An interlayer exciton above a metal gate

The carriers' planes are d = 1 apart, and the nearer is 5 from the gate, so v = 1/√(r² + 1) − 1/√(r² + 121). In excitonic units the relative motion in the continuum plane has H = −½∇² + V, with V = −v. Enclose E, the lowest level with angular momentum m = 1.

Bounds are rounded outwards (lower ones down, upper ones up), and coefficients so as to raise the parabola. Gaps and percentages come from the printed numbers.

On radial functions, with measure r dr, H = −½(d²/dr² + (1/r)d/dr) + 0.5/r² + V. Near 0, v ≈ 10/11, and far out v ≈ 60/r³. Since V ≥ −1/r, the Coulomb level with no nodes, n = 3/2, gives E ≥ −1²/(2·1.5²) = −2/9. V is concave in r², so it lies below the parabola −0.2301 + 0.004807r² that touches at r = 4.5. Its frequency is ω = √0.009614, so E ≤ −0.2301 + 2ω ≤ −0.0339.

The positive function ψ = r (r + 35)^(−3.115) exp(−0.451r) has
  Hψ/ψ = V − 0.1017005 + 0.81/r − 1.538365/(r + 35) − 6.4091125/(r + 35)².
Interval arithmetic shows that this exceeds −0.1064 everywhere, so by Barta's theorem E does too.
Some values, each from the unrounded v:
r | r·v | V | parabola | Hψ/ψ
0.1 | 0.0904 | −0.904 | −0.230 | 7.05
0.4 | 0.335 | −0.838 | −0.229 | 1.04
1 | 0.617 | −0.617 | −0.225 | 0.0441
2 | 0.716 | −0.358 | −0.211 | −0.101
3 | 0.686 | −0.229 | −0.187 | −0.105
4 | 0.628 | −0.157 | −0.153 | −0.100
6 | 0.508 | −0.0846 | −0.0570 | −0.0926
10 | 0.322 | −0.0322 | 0.251 | −0.0903
20 | 0.123 | −0.00613 | 1.69 | −0.0974

Temple's E ≥ ⟨H⟩ − variance/(ρ − ⟨H⟩) needs a floor ρ under all but one level of m = 1. Counting nodes in a staircase below V gives ρ = −0.0073. The trial φ = r (1 + 0.73r)exp(−0.73r) has Hφ = r (1.0658 − 0.1945085r)exp(−0.73r) + Vφ, so ⟨H⟩ ≈ 0.133225 − 0.221344 = −0.088119, the first term being kinetic, with variance 1.47e-4. Subtracting 1.47e-4/0.0808 gives E ≥ −0.0900.

Lehmann's and Ritz's bounds from r (1 + αr)exp(−αr), with a geometric sequence of α chosen afresh in each row. The moments (uncertified) are Ritz's, and the variance is that of the mixture with the highest Temple bound. Gaps are relative to the binding at the best upper bound.
functions | first α | ratio | ⟨r⟩ | ⟨v⟩ | variance | lower | upper | gap/binding | seconds, given the α
1 | 0.73 | – | 3.70 | 0.221 | 1.5e-4 | −0.0900 | −0.0881 | 0.021 | 0.009
2 | 0.54 | 1.5 | 3.98 | 0.208 | 2.2e-5 | −0.08924 | −0.08899 | 0.0028 | 0.01
3 | 0.39 | 1.5 | 3.99 | 0.208 | 1.5e-5 | −0.08918 | −0.08900 | 0.0020 | 0.01
5 | 0.5 | 1.5 | 3.99 | 0.208 | 8.1e-7 | −0.0890146 | −0.0890114 | 3.6e-5 | 0.02
8 | 0.3 | 1.5 | 3.99 | 0.208 | 5.6e-8 | −0.089013283 | −0.089013203 | 9.0e-7 | 0.03

So −0.089013283 ≤ E ≤ −0.089013203. Half of the variance comes from r < 5.8 with one function, and from r < 16 with 8. Relative to the binding energy, the earlier lower bounds fall short of the best upper one by 150% (Coulomb) and 20% (Barta).

Some low levels:
m, level | lower | upper
0, 1 | −0.344179 | −0.344178
1, 1 | −0.089014 | −0.089013
0, 2 | −0.043176 | −0.043172
2, 1 | −0.005742 | −0.005741
1, 2 | −0.006523 | −0.006522
0, 3 | −0.002299 | −0.002298
So 2p lies at least 0.0458 below 2s, with which 1/r makes it degenerate. The first two s levels' upper bounds give binding energies in the ratio 8.0, against 9 for 1/r.